Closed-walk bounds for the Γ-matrix Kitaev model on a 1/8-depleted square lattice, K = (1, 1)

Spins 3/2, each with five anticommuting Hermitian matrices Γ that square to 1, sit on an infinite square lattice with 1/8 of its sites removed. Its 2D cell has seven sites (A1, A2, B, C1 to C4), and C4(1,0) is C4 shifted by (1,0) cells. Each cell's twelve bonds form two symmetry classes:
class 1, K₁ = 1: A1–C1, A1–C2, A1–C3, A1–C4(1,0), A2–C1, A2–C2(0,−1), A2–C3(−1,−1), A2–C4 (making a connected net)
class 2, K₂ = 1: B–C1, B–C2, B–C3(−1,0), B–C4 (making four-arm stars)
A site uses a different Γ for each of its bonds in H = Σ K ΓᵢΓⱼ. Bound the ground-state energy per site, e, without assuming a flux sector.

Bounds are rounded outwards (lower ones down, upper ones up), and any percentage after “over” down. Gaps come from the printed bounds.

Kitaev's mapping turns H into free Majorana fermions with conserved bond signs uᵢⱼ = −uⱼᵢ = ±1. For the best signs, e = −⟨|ε|⟩/2, averaged over the eigenvalues ε of Mᵢⱼ = iKuᵢⱼ. Row sums show |ε| ≤ 4. The moments μₙ = ⟨εⁿ⟩ count closed walks, and odd loops cancel against their reverses. Let w₁, w₂ be the mean product of iu around these loops, from −1 (π flux) to 1:
w₁: A1–C1–B–C2, four squares a cell
w₂: A1–C1–A2–C4–B–C2, four hexagons a cell
With ΣK² = 4 at A1, 4 at B and 3 at C1,
  μ₂ = 24/7
  μ₄ = 144/7 + (32/7)w₁
  μ₆ = 144 + (480/7)w₁ + (48/7)w₂
  μ₈ = 7664/7 + (5568/7)w₁ + (1024/7)w₂ + 32v
where −1 ≤ v ≤ 1 averages the ten further loops a cell that 8 steps can trace.

Per cell, M maps the amplitudes of four C sites onto only three A and B sites, so 1/7 of the modes are zero in every sector. Leaving those out makes μ₀ = 6/7. Cauchy–Schwarz gives e ≥ −√(μ₀μ₂)/2 ≥ −0.8572. An even polynomial that touches t = |ε| from above at 3/2 and 5/2 uses more:
  17775 + 15244t² − 1328t⁴ + 64t⁶ − 30720t = (2t − 3)²(2t − 5)²(79 + 32t + 4t²) ≥ 0.
Averaging gives 30720⟨|ε|⟩ ≤ 49398 − (11776/7)w₁ + (3072/7)w₂, which is at most 360634/7, at w₁ = −1 and w₂ = 1. So e ≥ −180317/215040 > −0.8386.

For a trial sector, take u = 1 along each bond as listed, but −1 on B–C1, A1(0,1)–C3(0,1), A2(0,1)–C2, B(0,1)–C1(0,1) and B(0,1)–C3(−1,1), repeated by (1,1) and (1,−1). Then w₁ = −1 and w₂ = 1, and this sector has μ₄ = 16 and μ₆ = 576/7. Hölder's inequality gives e ≤ −√(μ₂³/μ₄)/2 ≤ −0.7935, and polynomials under |ε| of degree 8, 12 and 60 give −0.8266, −0.8350 and −0.8359. An uncertified band sum is −0.8360.

Any even polynomial above |ε| on [0, 4] bounds e from below once every loop is given its worst flux. A linear program picks one of each degree, and Sturm's theorem checks it. The last two columns describe the uncertified optimum, and like the gap they use the loop relations.
degree | loop types | e ≥ | with loop relations | relative gap to −0.8359 | touches at t | w₁, w₂
2 | 0 | −0.8572 | −0.8572 | 2.5% | 2.0 | –
4 | 1 | −0.8491 | −0.8491 | 1.6% | 1.9, 4.0 | −1
6 | 2 | −0.8383 | −0.8383 | 0.29% | 1.5, 2.4 | −1, 1
8 | 7 | −0.8383 | −0.8377 | 0.22% | 1.5, 2.3, 4.0 | −1, 1
10 | 11 | −0.8383 | −0.8361 | 0.024% | 1.2, 2.0, 2.6 | −1, 1
12 | 37 | −0.8383 | −0.8361 | 0.024% | 1.2, 2.0, 2.6, 4.0 | −1, 1
14 | 102 | −0.8383 | −0.8360 | 0.012% | 1.1, 1.9, 2.1, 2.6 | −1, 1
The 5296 loop relations at degree 14 are among the linear inequalities that follow when two loops' signs fix that of a third.

The best lower bound is the table's entry for degree 14 with loop relations, from a separate polynomial that isn't printed. So −0.8360 ≤ e ≤ −0.8359. At degree 14 with the loop relations, w₁ ≥ −0.99 would force e ≥ −0.8357, so over 99% of those squares have π flux; and w₂ ≤ 0.99 would force e ≥ −0.8358, so over 99% of those hexagons have zero flux.